Second-order bounds on the C2–C3 π bond order in the tetracyanoquinodimethane radical anion

The tetracyanoquinodimethane radical anion, C₁₂H₄N₄⁻, has the SMILES N#CC(C#N)=C1C=CC(=C(C#N)C#N)C=C1 when neutral, whose order numbers its heavy atoms. It is held planar, with these (y, z) in Å and their images under y → −y and z → −z: N1 (−2.21, 4.21), C2 (−1.21, 3.61), C3 (0, 2.87), C6 (0, 1.44), C7 (1.21, 0.69). Hydrogens lie on the outer bisectors, with C–H = 1.09 Å. Ĥ is the Coulomb Hamiltonian of 17 π electrons (88 more are frozen) in 11 orbitals: π₁² π₂² π₃² π₄² π₅² π₆² π₇² π₈² π₉¹ of Hartree–Fock (ROHF) in 6-31G, and the lowest 2 of the 7 virtual π combinations closest to the STO-3G space. Its rounded integrals define a finite-basis problem, not the continuum one. Energies are in Eh, with totals counted from E(ROHF) = −674.265 Eh. The spin-averaged Fock levels are π₁ −0.471 (11% each on C10 and C3), π₂ −0.452 (13% each on C10 and C3), π₃ −0.399, π₄ −0.376, π₅ −0.376, π₆ −0.297 (18% each on C6 and C9), π₇ −0.270, π₈ −0.193 (24% each on C10 and C3), π₉ −0.031 (18% each on C10 and C3), π₁₀ 0.305 (27% each on C6 and C9) and π₁₁ 0.321. Percentages are uncertified weights of orbitals on atoms and, below, of vectors in excitations i → a of the ROHF determinant (only the largest are listed).

ψ is the lowest of 1361 ²B₂g states (in D₂h), and A is the C2–C3 π bond order, ½(u†v + v†u) summed over spin, for their atomic p_x orbitals u and v, averaged over its D₂h images. Operators are projected on these states. Atomic orbitals are the valence STO-3G functions, projected on all valence π orbitals, inactive ones included, and Löwdin-orthogonalized. Enclose ⟨A⟩ in ψ with a width quadratic in the error of the trial states φ: configuration interaction truncated by excitation rank. A sharp floor under the second level may be used. Bounds are rounded outwards. Widths are taken from the printed bounds; other table entries, intermediate steps and diagnostics use unrounded values.

As exceptions, shares of the width and ratios quoted in the text come from the printed numbers. The bound s on the sine of φ's angle to ψ is rounded up.

The one-electron matrix of A has the rounded eigenvalues −0.0578, −0.0544, 0 (×7), 0.1642, 0.1742. Filling the unrounded ones from either end with 9 up spins and 8 down spins gives A₋ = −0.225 ≤ A ≤ A₊ = 0.677. The second ²B₂g level (85% π₆ → π₉), rounded down, is β = 0.131. A verified Cholesky factorization of Ĥ − β plus a rank-one term proves that only ψ lies below it (this step needs the whole matrix, and is not timed below). Let E and a be the means in φ, r = (Ĥ − E)φ, σ = ‖r‖ and f = (A − a)φ. By Temple and Eckart, the sine of φ's angle to ψ is at most s = σ/√(σ² + (β − E)²).

For x ⊥ φ, subtracting [Ĥ, |x⟩⟨φ| − |φ⟩⟨x|] from A leaves ⟨A⟩ unchanged since ψ is an eigenstate (the hypervirial theorem). In φ, the mean becomes a′ = a − 2⟨r, x⟩ and the spread ρ = ‖f − Kx‖, where K is Ĥ − E projected off φ. Splitting ψ along and across φ then puts ⟨A⟩ between a′ ∓ 2sρ + s²(A∓ − a′ ∓ 2σ‖x‖), and solving Kx ≈ f removes the term linear in s.

CISDTQ has E = −0.0382 and σ = 0.003456, so s = 0.003456/√(0.003456² + 0.1692²) ≈ 0.0205. It has a = 0.378575, ‖f‖ = 0.1196 and ⟨r, f⟩ = −9.36×10⁻⁷. On f, K has mean 0.40921 and root mean square 0.43082, so the best multiple is x = (0.40921/0.43082²) f = 2.20 f, with ρ = 0.1196×√(1 − (0.40921/0.43082)²) ≈ 0.0374. With x minimizing ρ among m vectors f, Kf, …:
m | ms | ρ | ‖x‖ | a′ | 2sρ | lower | upper
0 | – | 0.120 | 0 | 0.378575 | 0.00488 | 0.373 | 0.384
1 | 5 | 0.0374 | 0.264 | 0.378579 | 0.00153 | 0.3767 | 0.3803
2 | 9 | 0.0145 | 0.311 | 0.378583 | 0.000593 | 0.3777 | 0.3794
4 | 13 | 0.00384 | 0.324 | 0.378582 | 0.000157 | 0.37817 | 0.37887
8 | 18 | 0.00111 | 0.326 | 0.378582 | 4.51×10⁻⁵ | 0.37828 | 0.37876
16 | 27 | 2.21×10⁻⁵ | 0.327 | 0.378582 | 9.03×10⁻⁷ | 0.37832 | 0.37871

At m = 16 the bounds are 0.378582 − 9.03×10⁻⁷ − 0.000417×(0.6036 + 0.0023) and 0.378582 + 9.03×10⁻⁷ + 0.000417×(0.2984 + 0.0023). The two terms in ρ are then 0.46% of the width, against 89% at m = 0. The last x is 47% π₂ → π₉, 25% π₈ → π₁₀ and 10% π₁ → π₁₀, and its largest contributions to a′ − a are 4.9×10⁻⁶ (π₆ π₇² π₈² → π₉ π₁₀² π₁₁²), 1.4×10⁻⁶ (π₂ π₆² π₇² → π₉ π₁₀² π₁₁²) and −9.9×10⁻⁷ (π₁ π₃ π₆ π₇² → π₉ π₁₀² π₁₁²).

Diagonalization gives 0.37858, from which these errors are counted. Each row uses the first m within 15% of its best width (before clipping to A's range), and the last column divides its width by 0.000603, the distance from ROHF's 0.377979 to the uncertified true 0.378582 (A₋ or A₊ marks a bound no better than that):
φ | dimension | σ | s | error of a | of the last a′ | width at m = 0 | m used | lower | upper | relative width
ROHF | 1 | 0.175 | 0.801 | −0.00060 | −0.00094 | 0.89 | 2 | −0.13 | A₊ | 1300
CIS | 11 | 0.165 | 0.772 | −0.0025 | −0.00062 | 0.85 | 2 | −0.09 | 0.66 | 1200
CISD | 122 | 0.0430 | 0.249 | −0.00020 | −3.3×10⁻⁵ | 0.18 | 4 | 0.336 | 0.402 | 110
CISDT | 532 | 0.0271 | 0.159 | −0.00014 | −1.7×10⁻⁵ | 0.099 | 4 | 0.361 | 0.389 | 46
CISDTQ | 1109 | 0.00346 | 0.0205 | −7.4×10⁻⁶ | −1.7×10⁻⁷ | 0.011 | 16 | 0.37832 | 0.37871 | 0.65

From CIS to CISDTQ, s falls 38-fold, the plain width 77-fold and the corrected one 1900-fold. The ROHF value, 0.377979, is first excluded by CISDTQ, and that proves that correlation in this space raises ⟨A⟩ by 0.00034 to 0.00074. Of the uncertified shift, 0.000603, changes of occupation (chiefly π₆ −0.016, π₇ −0.041, π₈ −0.017, π₁₀ +0.033 and π₁₁ +0.047) supply 0.000932. The other −0.000329 is off-diagonal, A_pq times the density matrix, with its largest terms from π₃–π₈ (2×0.0583×(−0.00800) ≈ −0.00093), π₂–π₉ (2×0.0806×(−0.00571) ≈ −0.00092) and π₆–π₉ (2×0.0146×0.0232 ≈ 0.00068).